The 0–0 Franck–Condon factor for ³¹P³⁵Cl → ³¹P³⁵Cl⁺

In the photoionization of ³¹P³⁵Cl, each electronic state has a vibrational Hamiltonian H = −B d²/dρ² + V on ρ = r/rₑ > 0, where r is the bond length and z = 1 − 1/ρ. In cm⁻¹, for the reduced mass 16.425 u, without rotation or electron spin:

³¹P³⁵Cl (³Σ⁻): rₑ = 2.031 Å, B = 0.2488, V = 300300z² − 354000z³ − 180000z⁴ − 607000z⁵ + 11000000z⁶, fitted to CCSD(T)/def2-TZVPP energies from 1.81 to 2.38 Å.
³¹P³⁵Cl⁺ (²Π): rₑ = 1.912 Å, B = 0.2807, V = 426100z² − 485000z³ − 480000z⁴ − 981000z⁵ + 22000000z⁶, fitted to CCSD(T)/def2-TZVPP energies from 1.72 to 2.21 Å.

Outside those ranges each V is only made to keep a single well. These rounded numbers define the problem. Use energy bounds to enclose q, the squared overlap in r of the two exact ground states. All claims are about this model, not about experiment.

Bounds, including any figure marked "at least", are rounded outwards (lower ones down, upper ones up), with Eckart's ε − L and α rounded up, and β − L down. Percentages, ratios and ⟨V⟩ (as ε less the kinetic energy) come from the printed numbers, but ε − L for several functions does not.

If a trial state has energy ε, and L ≤ E₀ and ε < β ≤ E₁, then Eckart's inequality limits its angle α from the ground state: sin²α ≤ (ε − L)/(β − L), in radians. A better L is Temple's, ε − σ²/(β − ε), where σ² is the energy variance. Kratzer's potential D(z − η)² supplies a first L, and β, through its levels D(1 − η)²(1 − g/n²), with g = D/B and n = v + ½ + √(g + ¼).

For ³¹P³⁵Cl, V ≥ 232750z² (g = 935490) gives L = 240.5, and V ≥ 234000(z − 0.0007)² − 1 gives β = 720.2. The state ρ^1097.9 exp(−1096ρ) has kinetic energy 0.2488·1096²/2194.8 = 136.168 and ⟨V⟩ ≈ 136.609, so ε ≤ 272.777. Then sin²α ≤ 32.3/479.7, and α ≤ 0.263. Its energy variance is 72.18, so Temple's bound is L = 272.615, which gives sin²α ≤ 0.162/447.5 and α ≤ 0.0191. On a grid, uncertified, α = 0.0052.

For ³¹P³⁵Cl⁺, V ≥ 336780z² (g = 1199800) gives L = 307.3, and V ≥ 339000(z − 0.0007)² − 1 gives β = 921.3. The state ρ^1229.86 exp(−1228ρ) has kinetic energy 0.2807·1228²/2458.72 = 172.159 and ⟨V⟩ ≈ 172.961, so ε ≤ 345.120. Then sin²α ≤ 37.9/614.0, and α ≤ 0.252. Its energy variance is 96.52, so Temple's bound is L = 344.952, which gives sin²α ≤ 0.168/576.3 and α ≤ 0.0171. On a grid, uncertified, α = 0.0048.

In r the trial states decay as exp(−539.63565r) and exp(−642.25941r), and peak at 2.0345 and 1.9149 Å. With I(n, k) = Γ(n)/kⁿ their overlap is

I(2328.76, 1181.89506)/√(I(2196.8, 1079.2713)·I(2460.72, 1284.51882)) ≈ 0.34417 ≈ cos 1.21944.

Angles between states obey the triangle inequality, so with Temple's bounds the exact states are 1.21944 ± 0.0362 apart, and 0.096 ≤ q ≤ 0.143. The table's later rows mix in neighbouring powers of ρ, equally on both sides, and θ is the angle between the two trial states.

functions | L from | ε − L of ³¹P³⁵Cl | α of ³¹P³⁵Cl | ε − L of ³¹P³⁵Cl⁺ | α of ³¹P³⁵Cl⁺ | θ | q | width/0.118728 | time
1 | Kratzer | 32.3 | 0.263 | 37.9 | 0.252 | 1.2194 | [0.00, 0.59] | 497% | –
1 | Temple | 0.162 | 0.0191 | 0.168 | 0.0171 | 1.21944 | [0.096, 0.143] | 40% | 5 ms
3 | Temple | 0.162 | 0.0191 | 0.167 | 0.0171 | 1.21940 | [0.096, 0.143] | 40% | 8 ms
5 | Temple | 6.58×10⁻⁵ | 0.000384 | 5.10×10⁻⁵ | 0.000298 | 1.2190431 | [0.11826, 0.11916] | 0.76% | 10 ms
7 | Temple | 1.02×10⁻⁶ | 4.78×10⁻⁵ | 1.39×10⁻⁶ | 4.92×10⁻⁵ | 1.21902896 | [0.11865, 0.11879] | 0.12% | 20 ms
9 | Temple | 2.02×10⁻⁸ | 6.72×10⁻⁶ | 9.38×10⁻⁹ | 4.04×10⁻⁶ | 1.21902812 | [0.118713, 0.118728] | 0.013% | 30 ms

Three functions gain almost nothing over one. From 1 to 9 functions the sum of Temple's two gaps shrinks 1.1×10⁷-fold, but that of the angles, which go as their square roots, only 3400-fold. In the last row ³¹P³⁵Cl contributes 62% of the total. Harmonic states exp(−a(r − rₑ)²/2), with a₁ = 266.338 and a₂ = 337.022 Å⁻² and centres 0.119 Å apart, would give q = [2√(a₁a₂)/(a₁ + a₂)]·exp(−0.119²a₁a₂/(a₁ + a₂)) ≈ 0.12080, too high by at least 0.0020. In the Franck–Condon approximation, at least 88.1% of the transitions leave ³¹P³⁵Cl⁺ vibrationally excited. The nine functions put the zero-point energies in [272.73254, 272.73255] and [345.07325, 345.07326], so it changes by an amount in [72.34070, 72.34072] cm⁻¹.

Gaps and ratios use the printed bounds unless stated. Intermediate decimals and uncertified values are each rounded from full precision.